The saturation field of a spin-½ Heisenberg strip with two sites and one pentagon per cell

Each cell n ∈ ℤ has spins aₙ and bₙ of length ½ (ħ = 1), and

H = H₀ − h Sᶻ_total, with H₀ = Σₙ [−1.5 (aₙ·bₙ + aₙ·aₙ₊₁) + bₙ·bₙ₊₂].

Bracket h_sat, the least h at which the polarized state is a ground state.

Bounds are rounded outwards (lower ones down, upper ones up), but values after ≈ are rounded to the nearest. Excesses come from the printed numbers, and the one after “up to” is rounded up.

The polarized state has ⟨H₀⟩ = −2 × 1.5 × 1/4 + 1/4 = −0.5 per cell. A magnon (one spin lowered by a step) of momentum k costs an eigenvalue of h + T, where the Hermitian matrix T has

T_aa = 2.25 − 1.5 cos k, T_bb = −0.25 + cos 2k, T_ab = −0.75.

With u = cos k, det(h + T) = h² + 2u²h − 1.5uh + h − 3u³ + 4.5u² + 1.875u − 3.375. This is h(h + 1.5) at k = 0 and h² + 4.5h + 2.25 at k = π. Over all k, the largest root in h occurs at k ≈ 0.495π. Below it a magnon lowers the energy, so h_sat ≥ h₁ ≈ 1.404428.

For each spin let ν = ½ − Sᶻ and β = S⁺. Then, summing the quadratic form over sites, H = const + β†(h + T)β + V, with

V = Σₙ [−1.5 [ν(aₙ)ν(bₙ) + ν(aₙ)ν(aₙ₊₁)] + ν(bₙ)ν(bₙ₊₂)].

Magnons attract through ν(aₙ)ν(bₙ) and ν(aₙ)ν(aₙ₊₁), so h₁ might not suffice.

N magnons that change H₀ by E prove h_sat ≥ −E/N. Each row below limits the span from the first magnon to the last, in sites ordered a₁, b₁, a₂, …, which cramps the larger N.

N | greatest span | states | momentum | mean span | h_sat ≥ | above h₁?
2 | 48 | 96 | π | 14.8 | 1.39671 | no
3 | 24 | 552 | 0.51π | 15.5 | 1.30018 | no
4 | 16 | 1120 | 0 | 12.6 | 1.06531 | no
5 | 12 | 990 | 0 | 10.1 | 0.66873 | no
6 | 12 | 1584 | 0 | 10.1 | 0.54070 | no

From above, H is the sum of the translates of

K = −(3/4) (a₂·b₂ + a₃·b₃) − (3/2) a₂·a₃ + b₁·b₃ − h[(1/2) (aᶻ₂ + aᶻ₃) + (1/3) (bᶻ₁ + bᶻ₂ + bᶻ₃)],

whose polarized state lies below all its states with 1, 2, 3 and 4 magnons beyond h ≈ 2.605, 1.145, 0.721 and 0.526 respectively (no larger number needs more than the highest of these), so h_sat ≤ 2.605. Longer runs of sites, and added terms that cancel between translates, give these upper bounds:

best cluster tried of each length | equal shares | best terms added | excess over 1.40442 | time
b₁…b₃ | 2.605 | 1.4062 | 0.13% | 0.04 s
a₁…b₃ | 2.383 | 1.4056 | 0.084% | 0.06 s
b₁…b₄ | 1.675 | 1.4055 | 0.077% | 0.1 s
a₁…b₄ | 1.439 | 1.4055 | 0.077% | 0.2 s
b₁…b₅ | 1.915 | 1.40500 | 0.041% | 2 s

So 1.40442 ≤ h_sat ≤ 1.40500, which leaves open an excess of up to 0.041% over h₁. The upper bound comes from the row b₁…b₅, by a separate certificate that is not printed.

With coupling g on bₙ·bₙ₊₂:

g | h₁ | reached at | best upper bound on a₁…b₄
0.5 | 0.4610 | k ≈ 0.480π | 0.4631
1.5 | 2.3718 | k ≈ 0.498π | 2.3724
2 | 3.3505 | k ≈ 0.499π | 3.3508
3 | 5.3243 | k ≈ 0.500π | 5.3244